Intermediate Hamiltonians for the Tietz potential

In the continuum in three dimensions, H = −½∇² + V(r) in atomic units, with V(r) = −20/(r(1 + r)²). Bound the lowest level E with ℓ = 0 and with ℓ = 1, by splitting off a solvable Coulomb Hamiltonian H₀ and projecting the rest on N functions. Errors, in brackets, are relative to the binding energy.

Bounds are rounded outwards (lower ones down, upper ones up), and the Sturmians' κ and Z in the safe direction. Errors come from the printed numbers.

Write H = H₀ + W with W > 0. By Cauchy–Schwarz, W ≥ Σ|i⟩(B⁻¹)ᵢⱼ⟨j| for any N functions, where Bᵢⱼ = ⟨i|1/W|j⟩. Bazley takes H₀'s lowest eigenstates, so the levels are bounded below by those of an N×N matrix, but capped at the first level of H₀ that is left out. Ritz's upper bound uses ⟨i|W|j⟩ in place of B⁻¹. Integrals and eigenvalues are enclosed in interval arithmetic, and errors are measured from the middle of a validated node count's interval. The tables give that matrix's lowest eigenvalue, the cap, and the resulting bounds.

For ℓ = 0, −163.999787 < E < −163.999786, and the next level is between −22.6891 and −22.6890. The base potential −20/r leaves W = 20(2 + r)/(1 + r)². H₀'s levels begin −200, −50 and −200/9, and its first two reduced radial functions are r e^(−20r) and (1 − 10r)r e^(−10r). In the first, ⟨1/W⟩ ≈ 0.0278566, whose inverse 35.8981 replaces ⟨W⟩ ≈ 36.0203. For N = 2, with normalized functions, B ≈ [[0.02785665, −0.001088983], [−0.001088983, 0.03680009]] and B⁻¹ ≈ [[35.9396, 1.06352], [1.06352, 27.2053]].
N | matrix's lowest | cap | lower | Ritz | lower, next level
1 | −164.102 | −50 | −164.11 (0.067%) | −163.979 (0.013%) | −50.0 (120%)
2 | −164.0684 | −200/9 | −164.069 (0.042%) | −163.9902 (0.0058%) | −22.787 (0.43%)
3 | −164.0614 | −12.5 | −164.062 (0.038%) | −163.9919 (0.0048%) | −22.781 (0.41%)
4 | −164.0589 | −8 | −164.059 (0.036%) | −163.9926 (0.0044%) | −22.770 (0.36%)
6 | −164.0569 | −200/49 | −164.057 (0.035%) | −163.9930 (0.0041%) | −22.762 (0.32%)

Bound Coulomb states are not complete, but the Sturmians Sₙ, which are r e^(−κr) times Laguerre polynomials orthonormal in the weight 1/r, are. With a base −Z/r, they make H₀ + ½κ² diagonal, with entries κ(n + 1) − Z for n = 0, 1, …. Projecting W on Sₙ/r then proves E ≥ −½κ² if that diagonal plus B⁻¹ is positive, and no omitted entry is negative. Any Z ≥ 20 keeps W positive, and Z is taken about as large as the omitted entries allow. The Ritz column uses its own κ, at which −½κ² is its result. For N = 1, κ = 18.1132 and Z = 36 give the entries −17.8868 and 0.2264, and B⁻¹ ≈ 17.886851 lifts the first to 0.000051. For N = 2, κ = 18.110785 and Z = 54 give the entries −35.889215, −17.77843 and 0.332355. Then B ≈ [[0.027834330514, 0.00092822798623], [0.00092822798623, 0.026733963047]], and the sum [[0.079288935, −1.2488598], [−1.2488598, 19.670534]] has determinant 4.9×10⁻⁶.
N | κ | Z | lower | Sturmian Ritz | time
1 | 18.1132 | 36 | −164.045 (0.028%) | −162.3 (1.0%) | 70 ms
2 | 18.110785 | 54 | −164.00027 (0.00029%) | −163.973 (0.016%) | 0.2 s
From below, one Sturmian beats the best result with six bound states.

For ℓ = 1, −21.1829024 < E < −21.1829023, and the next level is between −2.921 and −2.920. With the base −20/r, H₀'s levels begin −50, −200/9 and −12.5, and its first two reduced radial functions are r²e^(−10r) and (1 − 10r/3)r²e^(−20r/3). In the first, ⟨1/W⟩ ≈ 0.03477516, whose inverse 28.7562 replaces ⟨W⟩ ≈ 29.2096. For N = 2, with normalized functions, B ≈ [[0.0347752, −0.00362061], [−0.00362061, 0.0504679]] and B⁻¹ ≈ [[28.9725, 2.07851], [2.07851, 19.9637]].
N | matrix's lowest | cap | lower | Ritz | lower, next level
1 | −21.2438 | −200/9 | −22.3 (5.3%) | −20.79 (1.9%) | −22.3 (664%)
2 | −21.2549 | −12.5 | −21.255 (0.34%) | −21.105 (0.37%) | −12.50 (328%)
3 | −21.2456 | −8 | −21.246 (0.30%) | −21.134 (0.23%) | −8.00 (174%)
4 | −21.2411 | −50/9 | −21.242 (0.28%) | −21.143 (0.19%) | −5.56 (90%)
6 | −21.2371 | −25/8 | −21.238 (0.26%) | −21.149 (0.16%) | −3.13 (7.2%)
The cap sets the lower bound on E at N = 1.

With Sturmians, the entries are κ(n + 2) − Z. For N = 1, κ = 6.68 and Z = 20 give the entries −6.64 and 0.04, and B⁻¹ ≈ 6.64818 lifts the first to 0.0082. For N = 2, κ = 6.521 and Z = 26 give the entries −12.958, −6.437 and 0.084. Then B ≈ [[0.074992453, 0.013588422], [0.013588422, 0.070647791]], and the sum [[0.8581906, −2.657411], [−2.657411, 8.228852]] has determinant 0.000090.
N | κ | Z | lower | Sturmian Ritz | time
1 | 6.68 | 20 | −22.4 (5.7%) | −16.5 (22%) | 70 ms
2 | 6.521 | 26 | −21.262 (0.37%) | −20.41 (3.6%) | 0.3 s
3 | 6.5107 | 32 | −21.195 (0.057%) | −21.06 (0.58%) | 0.4 s
4 | 6.50907 | 39 | −21.1840 (0.0052%) | −21.162 (0.099%) | 0.6 s
6 | 6.5089057 | 52 | −21.182927 (0.00012%) | −21.18228 (0.0029%) | 1.1 s
From below, three Sturmians beat the best result with six bound states.